Three-index conditions on a few orbitals: doublet HfCl, (9e, 9o)

The bond length is set to 2.31 Å. H is the Coulomb Hamiltonian of 9 electrons in the 9 natural orbitals of a ²A₁ CASSCF/def2-TZVP (core potential on Hf) solution, with 10 inner orbitals (6 a₁, 2 b₁, 2 b₂) kept full. This finite model is defined by its integrals in double precision, and its lower bounds say nothing about the continuum.

Orbitals (C2v labels; main atomic weights; outer means beyond the valence shells):
1 (a₁): Cl 3sσ
2 (b₁), 3 (b₂): Cl 3pπ
4 (a₁): σ on Cl; Cl 3p 85%
5 (a₁): Hf 5dδ
6 (b₁), 7 (b₂): outer Cl dπ
8 (a₁): outer Cl dσ
9 (a₂): outer Cl dδ

The determinant Φ with occupations |222210000⟩ and unpaired spins up lies at −506.9783 hartree. E is H's lowest doublet eigenvalue, in millihartree (mEh) from there, and −E will be called the correlation energy. On which orbitals must T1 and T2′ be imposed to mend the DQG lower bound?

Energy bounds are rounded outwards (lower ones down, upper ones up). The gaps and percentages that follow come from the printed numbers.

⟨H⟩ is linear in the one- and two-electron density matrices (the moments), so its minimum under conditions that every state obeys is a lower bound, here certified in interval arithmetic. The minimizing moments are called the optimum. With annihilators a, occupations n = a†a and their total N, ⟨B†B⟩ ≥ 0 for any linear combination B of monomials aa (D), a†a† (Q) or a†a (G). For aaa (T1) or a†aa (T2), the three-electron terms cancel in ⟨B†B + BB†⟩ ≥ 0. T2′ is ⟨B†B + CC†⟩ ≥ 0, where C is of type a†aa and B adds single annihilators to it. With S_z = S = 1/2, the sum rules are ⟨X(N↑ − 5)⟩ = ⟨X(N↓ − 4)⟩ = ⟨XS₊⟩ = 0 for X = 1 or a†a.

Full CI (2,224 ²A₁ functions) gives a state Ψ with the leading weights |222210000⟩ 0.957, |212111010⟩ 0.0054, |221110110⟩ 0.0054, |211211100⟩ 0.0040, |222010020⟩ 0.0035, |212110101⟩ 0.0033 and occupations 1.998, 1.974, 1.974, 1.966, 1.000, 0.023, 0.023, 0.023, 0.018. Ψ proves E ≤ −80.726 and is numerically exact, so a lower bound's gap to that is its own slack. DQG gives E ≥ −98.90 in 1.2 s, a gap of 18.174 mEh, or 23% of the correlation energy.

Restricted to k orbitals, T1 and T2′ are matrices with one row for each operator, or C(2k,3) + 2k C(2k,2) + 2k rows. The DQG optimum, with (uncertified) occupations 1.993, 1.966, 1.966, 1.961, 1.000, 0.031, 0.031, 0.029, 0.024, violates them by over 10⁻⁵ on 17 of the 36 pairs, 70 of the 84 triples and 125 of the 126 quadruples of orbitals. An eigenvalue is the least value of a condition's mean square over B with coefficients of norm 1. Each line below adds the conditions on one of the most violated sets to DQG, or on all sets of a size at once, as separate matrices.
orbitals | rows | lowest eigenvalue | E ≥ | DQG gap closed
{4,9} | 32 | −0.0045 | −98.68 | 1.2%
{2,7} | 32 | −0.0029 | −98.83 | 0.4%
{2,7,9} | 116 | −0.0049 | −98.53 | 2.0%
{3,6,9} | 116 | −0.0049 | −98.53 | 2.0%
{3,6,7} | 116 | −0.0049 | −98.61 | 1.6%
{2,4,7,9} | 288 | −0.0081 | −97.43 | 8.1%
{3,4,6,9} | 288 | −0.0081 | −97.43 | 8.1%
{2,3,6,7} | 288 | −0.0074 | −98.19 | 3.9%
{1,2,7,9} | 288 | −0.0052 | −98.44 | 2.5%
all pairs | 1152 | – | −98.54 | 2.0%

Now grow the best of those quadruples, 2 [Cl 3pπ], 4 [σ on Cl], 7 [outer Cl dπ] and 9 [outer Cl dδ], by adding each time the orbital that exposes the lowest eigenvalue. The DQG optimum violates T1 on the set. Take B₁ = a₉↓a₇↓a₇↑, B₂ = a₉↓a₄↓a₄↑, B₃ = a₇↓a₄↓a₂↑ and B₄ = a₉↓a₂↓a₂↑ (braces are anticommutators).
rounded mean of | Ψ | DQG
{B₁†, B₁} = n₇↑n₇↓n₉↓ + (1−n₇↑)(1−n₇↓)(1−n₉↓) = 1 − n₇↑ − n₇↓ − n₉↓ + n₇↑n₇↓ + n₇↑n₉↓ + n₇↓n₉↓ | 0.97452 | 0.97972
{B₂†, B₂} = n₄↑n₄↓n₉↓ + (1−n₄↑)(1−n₄↓)(1−n₉↓) | 0.01370 | 0.01821
{B₃†, B₃} = n₂↑n₄↓n₇↓ + (1−n₂↑)(1−n₄↓)(1−n₇↓) | 0.00593 | 0.00699
{B₄†, B₄} = n₂↑n₂↓n₉↓ + (1−n₂↑)(1−n₂↓)(1−n₉↓) | 0.00701 | 0.00192
{B₁†, B₂} = [n₉↓ + (1−n₉↓)]a†₇↑a†₇↓a₄↓a₄↑ = a†₇↑a†₇↓a₄↓a₄↑ | −0.04678 | −0.06311
{B₁†, B₃} = −[n₇↓ + (1−n₇↓)]a†₇↑a†₉↓a₄↓a₂↑ = −a†₇↑a†₉↓a₄↓a₂↑ | −0.00940 | −0.02435
{B₁†, B₄} = [n₉↓ + (1−n₉↓)]a†₇↑a†₇↓a₂↓a₂↑ = a†₇↑a†₇↓a₂↓a₂↑ | −0.00682 | 0.01257
{B₂†, B₃} = [n₄↓ + (1−n₄↓)]a†₄↑a†₉↓a₇↓a₂↑ = a†₄↑a†₉↓a₇↓a₂↑ | 0.00009 | 0.00021
{B₂†, B₄} = [n₉↓ + (1−n₉↓)]a†₄↑a†₄↓a₂↓a₂↑ = a†₄↑a†₄↓a₂↓a₂↑ | 0.00403 | 0.00447
{B₃†, B₄} = [n₂↑ + (1−n₂↑)]a†₄↓a†₇↓a₉↓a₂↓ = a†₄↓a†₇↓a₉↓a₂↓ | 0.00081 | 0.00129
For B = B₁ + 6B₂ + 5B₃ − 16B₄, the last column gives ⟨B†B + BB†⟩ = 0.97972 + 36×0.01821 + 25×0.00699 + 256×0.00192 − 12×0.06311 − 10×0.02435 − 32×0.01257 + 60×0.00021 − 192×0.00447 − 160×0.00129 = −0.15355, against 2.07545 in Ψ.
The DQG optimum violates T2′ on the set. Take B₁ = a†₉↑a₇↑a₂↓ and B₂ = a†₉↑a₉↓a₄↑.
rounded mean of | Ψ | DQG
{B₁†, B₁} = n₂↓n₇↑(1−n₉↑) + (1−n₂↓)(1−n₇↑)n₉↑ = n₉↑ + n₂↓n₇↑ − n₂↓n₉↑ − n₇↑n₉↑ | 0.0114 | 0.0122
{B₂†, B₂} = n₄↑(1−n₉↑)n₉↓ + (1−n₄↑)n₉↑(1−n₉↓) | 0.0037 | 0.0001
{B₁†, B₂} = [(1−n₉↑) + n₉↑]a†₂↓a†₇↑a₉↓a₄↑ = a†₂↓a†₇↑a₉↓a₄↑ | 0.0031 | 0.0049
In the last column the cross term's size exceeds the Cauchy–Schwarz limit √(0.0122×0.0001) = 0.0011. For B = B₁ − 2B₂, ⟨B†B + BB†⟩ = 0.0122 + 4×0.0001 − 4×0.0049 = −0.0070, against 0.0138 in Ψ. With 288 rows on {2,4,7,9} (1.3 s), E ≥ −97.43: 8.1% of the DQG gap is closed.

Adding orbital 1, 3, 5, 6 or 8 would expose an eigenvalue of −0.0031, −0.0044, −0.00076, −0.0057 or −0.0049, so 6 [outer Cl dπ] is next. The previous optimum violates T1 on the enlarged set. Take B₁ = a₉↓a₉↑a₆↑ and B₂ = a₆↑a₂↓a₂↑.
rounded mean of | Ψ | optimum
{B₁†, B₁} = n₆↑n₉↑n₉↓ + (1−n₆↑)(1−n₉↑)(1−n₉↓) = 1 − n₆↑ − n₉↑ − n₉↓ + n₆↑n₉↑ + n₆↑n₉↓ + n₉↑n₉↓ | 0.9765 | 0.9793
{B₂†, B₂} = n₂↑n₂↓n₆↑ + (1−n₂↑)(1−n₂↓)(1−n₆↑) | 0.0067 | 0.0000
{B₁†, B₂} = [n₆↑ + (1−n₆↑)]a†₉↑a†₉↓a₂↓a₂↑ = a†₉↑a†₉↓a₂↓a₂↑ | −0.0450 | −0.0570
In the last column B₂ has a mean square of about zero, which by Cauchy–Schwarz leaves no room for such a cross term. For B = B₁ + 11B₂, ⟨B†B + BB†⟩ = 0.9793 + 121×0.0000 − 22×0.0570 = −0.2747, against 0.7972 in Ψ.
The previous optimum violates T2′ on the enlarged set. For B = a†₇↑a₆↑a₂↑, {B†, B} = n₂↑n₆↑(1−n₇↑) + (1−n₂↑)(1−n₆↑)n₇↑ = n₇↑ + n₂↑n₆↑ − n₂↑n₇↑ − n₆↑n₇↑ has the mean 0.005 in Ψ, but −0.002 in that optimum. With 580 rows on {2,4,6,7,9} (1.5 s), E ≥ −96.38: 14% of the DQG gap is closed.

Adding orbital 1, 3, 5 or 8 would expose an eigenvalue of −0.0025, −0.0078, −0.00092 or −0.0050, so 3 [Cl 3pπ] is next. The previous optimum violates T1 on the enlarged set. For B = a₉↑a₃↑a₂↑, {B†, B} = n₂↑n₃↑n₉↑ + (1−n₂↑)(1−n₃↑)(1−n₉↑) = 1 − n₂↑ − n₃↑ − n₉↑ + n₂↑n₃↑ + n₂↑n₉↑ + n₃↑n₉↑ has the mean 0.001 in Ψ, but −0.003 in that optimum.
The previous optimum violates T2′ on the enlarged set. Take B₁ = a†₄↓a₃↓a₃↑, B₂ = a†₆↓a₉↑a₃↓ and B₃ = a†₆↑a₉↑a₃↑.
rounded mean of | Ψ | optimum
{B₁†, B₁} = n₃↑n₃↓(1−n₄↓) + (1−n₃↑)(1−n₃↓)n₄↓ = n₄↓ + n₃↑n₃↓ − n₃↑n₄↓ − n₃↓n₄↓ | 0.0174 | 0.0139
{B₂†, B₂} = n₃↓(1−n₆↓)n₉↑ + (1−n₃↓)n₆↓(1−n₉↑) | 0.0066 | 0.0019
{B₃†, B₃} = n₃↑(1−n₆↑)n₉↑ + (1−n₃↑)n₆↑(1−n₉↑) | 0.0057 | 0.0006
{B₁†, B₂} = −[n₃↓ + (1−n₃↓)]a†₃↑a†₆↓a₉↑a₄↓ = −a†₃↑a†₆↓a₉↑a₄↓ | −0.0031 | −0.0054
{B₁†, B₃} = [n₃↑ + (1−n₃↑)]a†₃↓a†₆↑a₉↑a₄↓ = a†₃↓a†₆↑a₉↑a₄↓ | 0.0001 | −0.0012
{B₂†, B₃} = −[n₉↑ + (1−n₉↑)]a†₃↓a†₆↑a₆↓a₃↑ = −a†₃↓a†₆↑a₆↓a₃↑ | −0.0010 | −0.0017
For B = B₁ + 2B₂ + 2B₃, the last column gives ⟨B†B + BB†⟩ = 0.0139 + 4×0.0019 + 4×0.0006 − 4×0.0054 − 4×0.0012 − 8×0.0017 = −0.0161, against 0.0466 in Ψ. With 1,024 rows on {2,3,4,6,7,9} (2.0 s), E ≥ −91.86: 39% of the DQG gap is closed.

Adding orbital 1, 5 or 8 would expose an eigenvalue of −0.0040, −0.0021 or −0.0080, so 8 [outer Cl dσ] is next. With 1,652 rows on {2,3,4,6,7,8,9} (3.6 s), E ≥ −86.11: 70% of the DQG gap is closed.

Adding orbital 1 or 5 would expose an eigenvalue of −0.0050 or −0.0018, so 1 [Cl 3sσ] is next. With 2,496 rows on {1,2,3,4,6,7,8,9} (7.8 s), E ≥ −81.426: 96% of the DQG gap is closed.

Orbital 5 [Hf 5dδ] comes last. With 3,588 rows on {1,2,3,4,5,6,7,8,9} (21 s), E ≥ −81.050: 98% of the DQG gap is closed, and 0.324 mEh (0.40% of the correlation energy) is left.

So 7 of the 9 orbitals, with 46% of the rows, bring 72% of what all 9 gain.